A spin glass with unequal bonds on the Shastry–Sutherland lattice, repeating every 16 sites

The infinite Shastry–Sutherland lattice has sites (1,−2), (−2,−1), (2,1), (−1,2), repeated with periods (6,0) and (0,6), with metric R² = x² + y². Spins σ = ±1 have H = −Σ J σσ′, with bonds on the pairs at R² = 8 and those at 10. The couplings have periods (12,0) and (0,12). A cell's sites are a (1,−2), b (7,−2), c (−2,−1), d (4,−1), e (2,1), f (8,1), g (−1,2), h (5,2), i (1,4), j (7,4), k (−2,5), l (4,5), m (2,7), n (8,7), o (−1,8), p (5,8). Two letters name a bond, which may cross into the next cell. Unless listed, J = 1.

Sample 1: J = −1 on bn, bp, cg, dh, fh, jl, mo; J = −2 on ac, bd, il; J = 2 on ae, ao, bc, bf, fg, hl, jk, mp; J = −3 on lm; J = 3 on cf, dp, ei.
Sample 2: J = −1 on ao, bf, bn, dh, gi, ik, il, im, mp; J = −2 on cf, cg, jl, kn; J = 2 on am, jn; J = −3 on eg, mo, no; J = 3 on bc, co, fg, fj, gk, hl, ko.
Sample 3: J = −1 on ac, bc, dp, il, jl, ko, lp; J = −2 on dh, ei, hj, jk; J = 2 on ae, bn, fj, gk, kn; J = −3 on eg, im, jn, mp; J = 3 on am, cf, no, np.
Sample 4: J = −1 on cg, co, de, hl, il, mp; J = −2 on gk, jn, lm; J = 2 on bf, dp, eg, ei, hj, jl; J = −3 on bd; J = 3 on bc, cf, im, ko, mo, no, np.

Bound each sample's ground-state energy per cell, E₀, over all configurations of the infinite lattice.

Per cell, E = −S + 2W, where S is the sum of the strengths |J|, and W is that sum over the broken (positive) terms. A loop with a negative product of J is frustrated: it must break a bond. If such loops are weighted so that those through each term add to at most its strength, their total weight is at most W. Those tried here repeat no letter, and loops must close in the infinite lattice.

Sample 1 has S = 59. Its shortest candidates have 3 terms (aco, amo, cfg, deh, fhj, hjl, lmp), and the best weights give W ≥ 6. Breaking am, cg, co, de, hj, lp in every cell would pay for these, but gives adhe no break. Allowing up to 4, 5, 6 terms (15, 33, 75 candidates) gives 7, 8, 9.
The certificate puts weight 1 on amo, hjl, lmp, bcon, bdhf, ehli, acfge, cfjkg, acfgie. So E₀ ≥ −59 + 2·9 = −41.
Setting σ = −1 only on b, c, f, h, l breaks co, eh, fg, fh, fj, hj, lp, mo, so W = 9 and E₀ = −41. The shortest loops proved 67% of W. A ground state can break terms with spare strength only at zero density, and here these are ad, ao, bc, bd, bf, bp, de, dp, ei, ik, il, im, jk, jn, kn, ko, lm, mp, np.

Sample 2 has S = 66. Its shortest candidates have 3 terms (aco, bnp, deh, hjl, jkn, lmp), and the best weights give W ≥ 6. Breaking ac, bn, de, hj, jk, lm in every cell would pay for these, but gives adpm no break. Allowing up to 4, 5 terms (16, 30 candidates) gives 8, 11.
The certificate puts weight 1 on bnp, deh, hjl, jkn, adpm, acom, fhlj, aegco, fgknj, gimok, ikoml. So E₀ ≥ −66 + 2·11 = −44.
Setting σ = −1 only on a, b, c, d, e, i, m, n, and reversing all spins with each step of (0,12), breaks am, ao, eh, im, jl, jn, lm, np, so W = 11 and E₀ = −44. The shortest loops proved 55% of W. Strength is spare on bc, bd, bf, cf, cg, co, eg, ei, fg, fj, gk, hl, ko, lp, no.

Sample 3 has S = 65. Its shortest candidates have 3 terms (aco, bcf, bdp, deh, fhj, kno), and the best weights give W ≥ 6. Breaking ac, bc, bd, de, fh, ko in every cell would pay for these, but gives adhe no break. Allowing up to 4, 5 terms (16, 28 candidates) gives 8, 10.
The certificate puts weight 1 on aco, bcf, bdp, fhj, kno, adhe, fgkj, jlpn, deilh, iknom. So E₀ ≥ −65 + 2·10 = −45.
Setting σ = +1 only on a, d, e, j, l, m breaks ao, bc, bd, eh, fj, hl, jl, ko, mo, so W = 10 and E₀ = −45. The shortest loops proved 60% of W. Strength is spare on ae, am, bn, cf, cg, eg, ei, gi, gk, hj, im, jk, jn, lm, mp, no, np.

Sample 4 has S = 65. Its shortest candidates have 3 terms (aco, ade, bdp, cfg, deh, gik, hjl, jkn), and the best weights give W ≥ 7. Breaking ac, bp, cg, de, gi, hl, jk in every cell would pay for these, but gives adpm no break. Allowing up to 4, 5 terms (20, 34 candidates) gives 10, 11.
The certificate puts weight 1 on ade, aco, bdp, cfg, hjl, jkn, bdpn, bdhf, egki, jlpn, gimok. So E₀ ≥ −65 + 2·11 = −43.
Setting σ = −1 only on c, d, l, n, p, and reversing all spins with each step of (12,0), breaks ac, ad, bn, bp, dh, fg, gk, jk, jl, so W = 11 and E₀ = −43. The shortest loops proved 64% of W. Strength is spare on am, bc, bf, cf, eg, eh, ei, fj, hj, il, im, ko, lm, mo, mp, no, np.

All this took 0.3 s, with the cell's loops already listed.